Order of two Bloch levels at Γ in a tetragonal lattice with space group P422

A particle in the infinite continuum has H = −∇² + V, with

V = 0.6 C₁ − 0.8 C₂ + 0.4 C₃
C₁ = cos x cos z + cos y cos z
C₂ = cos x cos y cos z
C₃ = sin 2x sin y sin z − sin x sin 2y sin z

The coordinates are the phases bᵢ·r of the cell's reciprocal basis, so ∇² = ∂x² + ∂y² + 0.75∂z², with energies in units of ħ²b₁²/2m. Reciprocal vectors G = (h, j, l) have integer entries, and |G|² = h² + j² + 0.75l².

At Bloch vector k = (0, 0, 0), sector A is odd under (x, y, z) → (−x, −y, z) and (−y, −x, −z). Sector B is even under (−x, y, −z), and odd under (y, −x, z). Bound their lowest levels, E_A and E_B, and Δ = E_B − E_A.

Bounds are rounded outwards (lower ones down, upper ones up), and each term in a sum's upper bound is rounded up. Percentages and bounds on Δ come from the printed numbers.

Term by term V ≥ −(0.6×2 + 0.8×1 + 0.4×2) = −2.8, and subdividing the cell proves V ≥ v = −2.01.

Sector A has symmetrized waves of kinetic energy 1, 1.75, 1.75, …, of which ten are needed.

function | kinetic energy t | mean square
f₁ = sin x + sin y | 1 | 1
f₂ = sin(x + y) cos z | 2.75 | 1/4
f₃ = sin(x − y) sin z | 2.75 | 1/4
f₄ = sin 2x sin z − sin 2y sin z | 4.75 | 1/2
f₅ = sin 2x cos z + sin 2y cos z | 4.75 | 1/2
f₆ = sin(2x + y) cos z + sin(x + 2y) cos z | 5.75 | 1/2
f₇ = sin(2x − y) cos z − sin(x − 2y) cos z | 5.75 | 1/2
f₈ = sin(2x − 2y) sin z | 8.75 | 1/4
f₉ = sin(3x + y) sin z − sin(x + 3y) sin z | 10.75 | 1/2
f₁₀ = sin(3x − y) sin z + sin(x − 3y) sin z | 10.75 | 1/2

C₁f₁ = f₂ + (1/2) f₅
C₂f₁ = (1/4) f₆ + (1/4) f₇
C₃f₁ = −(1/2) f₃ + (1/2) f₄ − (1/2) f₈ − (1/4) f₉ + (1/4) f₁₀
Vf₁ = 0.6 f₂ − 0.2 f₃ + 0.2 f₄ + 0.3 f₅ − 0.2 f₆ − 0.2 f₇ − 0.2 f₈ − 0.1 f₉ + 0.1 f₁₀

So f₁ has energy θ = 1, and squared couplings (after normalization) w₂ = 0.6²/4 = 0.09, w₃ = 0.2²/4 = 0.01, w₄ = 0.2²/2 = 0.02, w₅ = 0.3²/2 = 0.045, w₆ = 0.2²/2 = 0.02, w₇ = 0.2²/2 = 0.02, w₈ = 0.2²/4 = 0.01, w₉ = 0.1²/2 = 0.005 and w₁₀ = 0.1²/2 = 0.005. W = V − v is nonnegative with mean 2.01 in f₁, so Cauchy–Schwarz gives W ≥ |Wf₁⟩⟨Wf₁|/⟨f₁, Wf₁⟩ (Aronszajn). This rank-one term lifts the lowest level of −∇² + v from −1.01 to at least E, for any E between that and the next level, −0.26, at which Σ w/(t + v − E) ≤ 2.01²/(E + 1.01) − 2.01. At E = −0.27 the left side is 0.1/1.01 + 0.065/3.01 + 0.04/4.01 + 0.01/7.01 + 0.01/9.01 ≤ 0.100 + 0.022 + 0.010 + 0.002 + 0.002 = 0.136 and the right is at least 3.449, so E_A ≥ −0.27. V averages 0 in f₂, so f₁ + u f₂ has energy (1 + 0.3 u + 0.6875 u²)/(1 + 0.25 u²), and u = −0.33 gives E_A ≤ 0.96.

Sector B starts at t = 1, 1.75, 2.75, …, of which seven are needed.

function | t | mean square
g₁ = cos x − cos y | 1 | 1
g₂ = cos x cos z − cos y cos z | 1.75 | 1/2
g₃ = sin x sin y sin z | 2.75 | 1/8
g₄ = cos 2x cos z − cos 2y cos z | 4.75 | 1/2
g₅ = cos 2x cos y cos z − cos x cos 2y cos z | 5.75 | 1/4
g₆ = sin 2x sin 2y sin z | 8.75 | 1/8
g₇ = sin 3x sin y sin z + sin x sin 3y sin z | 10.75 | 1/4

C₁g₁ = (1/2) g₄
C₂g₁ = −(1/2) g₂ + (1/2) g₅
C₃g₁ = g₃ − g₆ + (1/2) g₇
Vg₁ = 0.4 g₂ + 0.4 g₃ + 0.3 g₄ − 0.4 g₅ − 0.4 g₆ + 0.2 g₇

Here θ = 1, and w₂ = 0.4²/2 = 0.08, w₃ = 0.4²/8 = 0.02, w₄ = 0.3²/2 = 0.045, w₅ = 0.4²/4 = 0.04, w₆ = 0.4²/8 = 0.02 and w₇ = 0.2²/4 = 0.01. Now W has mean 2.01, and E = −0.29 lies between −1.01 and −0.26. The sum is 0.08/0.03 + 0.02/1.03 + 0.045/3.03 + 0.04/4.03 + 0.02/7.03 + 0.01/9.03 ≤ 2.667 + 0.020 + 0.015 + 0.010 + 0.003 + 0.002 = 2.717, against 2.01²/0.72 − 2.01 ≥ 3.601, so E_B ≥ −0.29. V averages 0 in g₂, so g₁ + u g₂ has energy (1 + 0.4 u + 0.875 u²)/(1 + 0.5 u²), and u = −0.47 gives E_B ≤ 0.91.

So far −1.25 ≤ Δ ≤ 1.18, which leaves the order open. Now let P project on a sector's n functions of least kinetic energy, listed above or not. Ritz's upper bound ignores the rest. Schur's lower bound keeps the couplings to them, but lowers V to −2.01 among them. Aronszajn's lowers W = V + 2.01 ≥ 0 to WP(PWP)⁻¹PW, and also bounds the second level, which Temple's inequality needs.

sector | n | Ritz (upper) | Schur | Aronszajn | Temple | (upper − best lower)/splitting | time
A | 1 | 1.00 | −0.27 | −0.27 | no bound | 2921% | 4 ms
A | 3 | 1.00 | −0.07 | −0.02 | no bound | 2346% | 5 ms
A | 9 | 0.944 | 0.888 | 0.891 | 0.693 | 122% | 6 ms
A | 21 | 0.9173 | 0.9131 | 0.9132 | 0.8716 | 9.4% | 7 ms
A | 49 | 0.91421 | 0.91409 | 0.91409 | 0.91219 | 0.28% | 15 ms
A | 111 | 0.9141127 | 0.9141110 | 0.9141111 | 0.9140594 | 0.0037% | 46 ms
A | 245 | 0.91411124 | 0.91411123 | 0.91411123 | 0.91411117 | 2.3×10⁻⁵% | 0.2 s
B | 1 | 1.00 | −0.33 | −0.29 | no bound | 2967% | 5 ms
B | 3 | 0.896 | 0.847 | 0.849 | 0.726 | 108% | 5 ms
B | 8 | 0.882 | 0.864 | 0.864 | 0.806 | 41% | 5 ms
B | 18 | 0.8719 | 0.8703 | 0.8703 | 0.8585 | 3.7% | 6 ms
B | 42 | 0.8706422 | 0.8706376 | 0.8706376 | 0.8705516 | 0.011% | 11 ms
B | 93 | 0.87063814 | 0.87063809 | 0.87063809 | 0.87063704 | 0.00012% | 28 ms

Hence −0.04347315 ≤ Δ ≤ −0.04347309, and B is lower. Among all the levels at this k (uncertified), E_A is shared by bands 5 and 6 and E_B is band 4.

First-order perturbation theory gives Δ = 0, missing the splitting. Second order gives 1 − 0.1/1.75 − 0.065/3.75 − 0.04/4.75 − 0.01/7.75 − 0.01/9.75 ≈ 0.91479 for A, which is provably too high, by about 1.6% of |Δ|. For B it gives 1 − 0.08/0.75 − 0.02/1.75 − 0.045/3.75 − 0.04/4.75 − 0.02/7.75 − 0.01/9.75 ≈ 0.85788, which is provably too low, by about 29% of |Δ|.

Against E_A ≈ 0.9141, at n = 9 the Ritz value, 0.9440, is 0.0299 too high and the Schur bound, 0.8887, is 0.0254 too low. The omitted part of the state has mean kinetic energy 5.3 and mean potential −0.2 (uncertified), where the bound assumes −2.01. Giving every omitted function the least of their kinetic energies, 4.75, makes the Schur bound 0.8714, which multiplies its error by 1.7. Using the floor −2.8 instead makes the Schur bound 0.8560, which multiplies its error by 2.3.